A spin-6 Bose gas with collision energies 2, 6, 0, 5, 1, 5, 5: bounds for all particle numbers

N bosons of spin f = 6 share one spatial mode, so each has 13 states. With n_F the number of pairs of total spin F = 0, 2, 4, 6, 8, 10, 12,
H = 2 n₀ + 6 n₂ + 5 n₆ + n₈ + 5 n₁₀ + 5 n₁₂.
Bound the ground-state energy E_N for every N, and the energy per pair e = lim 2E_N/N².

Bounds are rounded outwards (lower ones down, upper ones up), and the certificate's constant and x_F terms down. Gaps and percentages come from the printed numbers, and pair fractions are rounded to sum to 1.

The energy per pair is linear in the fractions x_F of pairs with each F, and any condensate bounds it from above. In one Zeeman state the x_F are squared Clebsch–Gordan coefficients, and the energies are about 5 for |6⟩, 5 for |5⟩, 3.647 for |4⟩, 4.278 for |3⟩, 3.409 for |2⟩, 4.041 for |1⟩ and 3.834 for |0⟩. The lowest has x = (0, 0, 490/2431, 504/3553, 36/247, 1320/7429, 2475/7429). Among all superpositions of two Zeeman states, the following have the two lowest interior minima. The state √p |4⟩ + √(1 − p) |−4⟩ has at most (485/133) p² + (485/133) (1 − p)² + 3.0453 p(1 − p), which is at most 2.585 at p = 1/2. The state √p |5⟩ + √(1 − p) |−2⟩ has at most 5 p² + 3.4092 (1 − p)² + 3.8241 p(1 − p), which is at most 2.921 at p = 0.327. Varying all 13 amplitudes gives e ≤ 2.559, with x ≈ (0.077, 0, 0.136, 0.002, 0.383, 0.198, 0.204).

For k = 1, …, 12, the rank-k multipole's square, N + 2 Σ R_k(F) n_F with the 6j symbol R_k(F) = 13{6 6 F; 6 6 k}, isn't negative. So G_k = Σ R_k(F) x_F ≥ −1/(N − 1), which tends to 0. Minimizing over the x_F under such conditions bounds e from below. Start from e ≥ 0 at x₄ = 1, and each time impose the violated one that gains most. Only the closest runners-up are named, and bounds come from the unrounded minima.
1. G₁ = (−42 x₀ − 39 x₂ − 32 x₄ − 21 x₆ − 6 x₈ + 13 x₁₀ + 36 x₁₂)/42 is −16/21 there. Imposing G₁ ≥ 0 gives e ≥ 1.571, at x₈ = 6/7 and x₁₂ = 1/7. In its place, G₉ (which was −0.35) would give 0.536, G₄ (which was −0.37) would give 0.511 and G₇ (which was −0.065) would give 0.459.
2. G₆ = (14212 x₀ − 1938 x₂ − 3800 x₄ + 5253 x₆ − 4710 x₈ + 5797 x₁₀ + 484 x₁₂)/14212 is −0.279 there. Imposing G₆ ≥ 0 gives e ≥ 2.323, at x₀ ≈ 0.170, x₈ ≈ 0.542 and x₁₂ ≈ 0.288. In its place, G₂ (which was −0.32) would give 1.882 and G₅ (which was −0.14) would give 1.831.
3. G₅ = (−5236 x₀ − 578 x₂ + 2320 x₄ − 903 x₆ − 930 x₈ + 1749 x₁₀ + 484 x₁₂)/5236 is −0.24 there. Imposing G₅ ≥ 0 gives e ≥ 2.509, at x₀ ≈ 0.122, x₄ ≈ 0.268, x₈ ≈ 0.196 and x₁₂ ≈ 0.414. In its place, G₁₁ (which was −0.16) would give 2.495.
4. G₇ = (−106590 x₀ + 36822 x₂ − 6935 x₄ − 8145 x₆ + 8145 x₈ + 29425 x₁₀ + 1089 x₁₂)/106590 is −0.12 there. Imposing G₇ ≥ 0 gives e ≥ 2.545, at x₀ ≈ 0.077, x₄ ≈ 0.137, x₈ ≈ 0.385, x₁₀ ≈ 0.197 and x₁₂ ≈ 0.204. In its place, G₉ (which was −0.16) would give 2.545.
All 12 now hold. As Σ x_F = 1,
2 x₀ + 6 x₂ + 5 x₆ + x₈ + 5 x₁₀ + 5 x₁₂ ≥ 2.5451 + 2.651 G₁ + 3.174 G₆ + 0.7727 G₅ + 0.2954 G₇ + 6.3326 x₂ + 2.763 x₆,
so for every N, 2.5451 N(N − 1) − 6.8931 N ≤ 2E_N ≤ 2.559 N(N − 1). This certificate is rounded.

Unrounded, the best condensate has, for k ≤ 8, G₁ ≈ 0, G₂ ≈ 0, G₃ ≈ 0, G₄ ≈ 0.20, G₅ ≈ 0, G₆ ≈ 0.0023, G₇ ≈ 0, G₈ ≈ 0.29. With its energy rounded up to 2.559, the excess of 0.0139 over 2.5451 comes from the certificate's terms (multiplier times value in the unrounded state), led by 3.174·0.00225 for G₆ (51%) and 2.763·0.00225 for x₆ (45%). The other 4% is rounding.

Any q of the bosons have at least the q-particle ground energy, so that energy per pair also bounds e. It can be taken for the plain H, or after subtracting the best multiples of the G_k.
q | levels | e ≥, plain | e ≥, with G_k | gap | time
2 | 7 | 0.000 | 2.545 | 1.1% | 2 ms
3 | 25 | 1.047 | 2.545 | 1.1% | 0.2 s
4 | 86 | 1.518 | 2.545 | 1.1% | 0.6 s
6 | 676 | 1.923 | 2.547 | 0.98% | 7 s
Gaps are shares of 344/91 − 2.559, the gain over the mean pair energy. So 2.547 ≤ e ≤ 2.559, with the lower bound from the row q = 6, whose own certificate isn't printed. With the energy capped at that upper bound, the linear program proves that the optimal condensate has 0.073 ≤ x₀ and a spin per boson, √(42 G₁), of at most 0.47.

At finite N, the bounds on E_N are:
N | ≥ (same certificate) | ≥ (linear program at this N) | ≤ (diagonalization) | ≤ (condensate)
4 | 1.4 | 4.1 | 9.2 | 15.4
5 | 8.2 | 10.0 | 18.0 | 25.6
6 | 17.4 | 18.8 | 28.9 | 38.4
8 | 43.6 | 44.4 | 58.6 | 71.7
9 | 60.6 | 61.2 | 78.0 | 92.2